Ground state of 6 logarithmic charges on the interval (−1, 2) beside 3 fixed charges

6 classical unit charges move on the interval (−1, 2), with the pair energy −ln|x − x′|. Each also has the energy U(x) = −ln|x + 1| − (3/2) ln|x| − (1/2) ln|x − 2|, from a charge 1 fixed at −1, a charge 3/2 fixed at 0 and a charge 1/2 fixed at 2. Find the lowest energy E₀, and how many charges lie on each side of 0.

Bounds, including the cost of any other n, are rounded outwards (lower ones down, upper ones up). Gaps come from the printed bounds.

With the order fixed, and the number n of charges left of 0, every term is convex, so the energy lies above its tangent plane and a stationary point is that sector's minimum. Following Stieltjes, let y = Π(x − x_i). The force on x_i from the other mobile charges is y″/(2y′), and must equal U′ = −1/(x + 1) − (3/2)/x − (1/2)/(x − 2). So (x³ − x² − 2x)y″ + (6x² − 6x − 6)y′ vanishes at all 6 zeros of y, and is a multiple of y. The leading power fixes the factor as 66x + λ, with λ still free.

Moving 66xy to the left leaves a tridiagonal eigenvalue problem for λ:
1 ↦ −66x
x ↦ −60x² − 6x − 6
x² ↦ −52x³ − 14x² − 16x
x³ ↦ −42x⁴ − 24x³ − 30x²
x⁴ ↦ −30x⁵ − 36x⁴ − 48x³
x⁵ ↦ −16x⁶ − 50x⁵ − 70x⁴
x⁶ ↦ −66x⁶ − 96x⁵
The leading minors of λ minus this matrix, by the three-term recursion, are
λ
λ² + 6λ − 396
λ³ + 20λ² − 1272λ − 5544
λ⁴ + 44λ³ − 2352λ² − 45432λ + 484704
λ⁵ + 80λ⁴ − 2784λ³ − 170424λ² + 1413504λ + 28626048
λ⁶ + 130λ⁵ − 884λ⁴ − 402024λ³ − 2168496λ² + 194708448λ + 413424000
λ⁷ + 196λ⁶ + 6160λ⁵ − 583248λ⁴ − 24425856λ³ + 313358976λ² + 11093039424λ − 16683625728

The last has 7 real roots. Each gives a y with a different n, as isolating its zeros in interval arithmetic shows, so every sector is covered. Σx and E use the unrounded zeros.
λ | Σx | zeros | n | E, at least
−117.612 | −3.226 | −0.944, −0.821, −0.648, −0.451, −0.259, −0.103 | 6 | 27.5130
−80.8 | −0.925 | −0.931, −0.78, −0.573, −0.346, −0.143, 1.847 | 5 | 14.2148
−48.911 | 1.068 | −0.914, −0.726, −0.473, −0.21, 1.487, 1.903 | 4 | 5.3830
−21.791 | 2.763 | −0.89, −0.65, −0.331, 1.09, 1.618, 1.926 | 3 | 0.2772
1.451 | 4.216 | −0.855, −0.532, 0.72, 1.26, 1.684, 1.938 | 2 | −1.641936
23.626 | 5.602 | −0.788, 0.437, 0.912, 1.365, 1.728, 1.947 | 1 | −0.6289
48.035 | 7.127 | 0.269, 0.639, 1.054, 1.448, 1.763, 1.954 | 0 | 3.5824
Each sector attains its E, so −1.641936 ≤ E₀ ≤ −1.641935, with n = 2. Any other n costs at least 1.0 more. For n = 2, y ≈ x⁶ − 4.216x⁵ + 4.030x⁴ + 3.433x³ − 5.400x² − 0.3256x + 1.346.

Cluster bounds, for comparison. Averaging over all subsets of m charges, E is 30/(m(m − 1)) times the mean energy of a subset in the weaker field tU, with t = (m − 1)/5. The same equation gives a subset's minimum. The last column is the gap per pair, relative to the unit coupling.
m | t | best positions | minimum | factor | lower bound | gap
2 | 1/5 | −0.756, 1.838 | −0.89776 | 15 | −13.467 | 79%
3 | 2/5 | −0.775, 1.02, 1.898 | −1.53524 | 5 | −7.677 | 40%
4 | 3/5 | −0.782, 0.685, 1.446, 1.924 | −1.76028 | 5/2 | −4.401 | 18%
5 | 4/5 | −0.856, −0.485, 0.928, 1.554, 1.925 | −1.64026 | 3/2 | −2.461 | 5.5%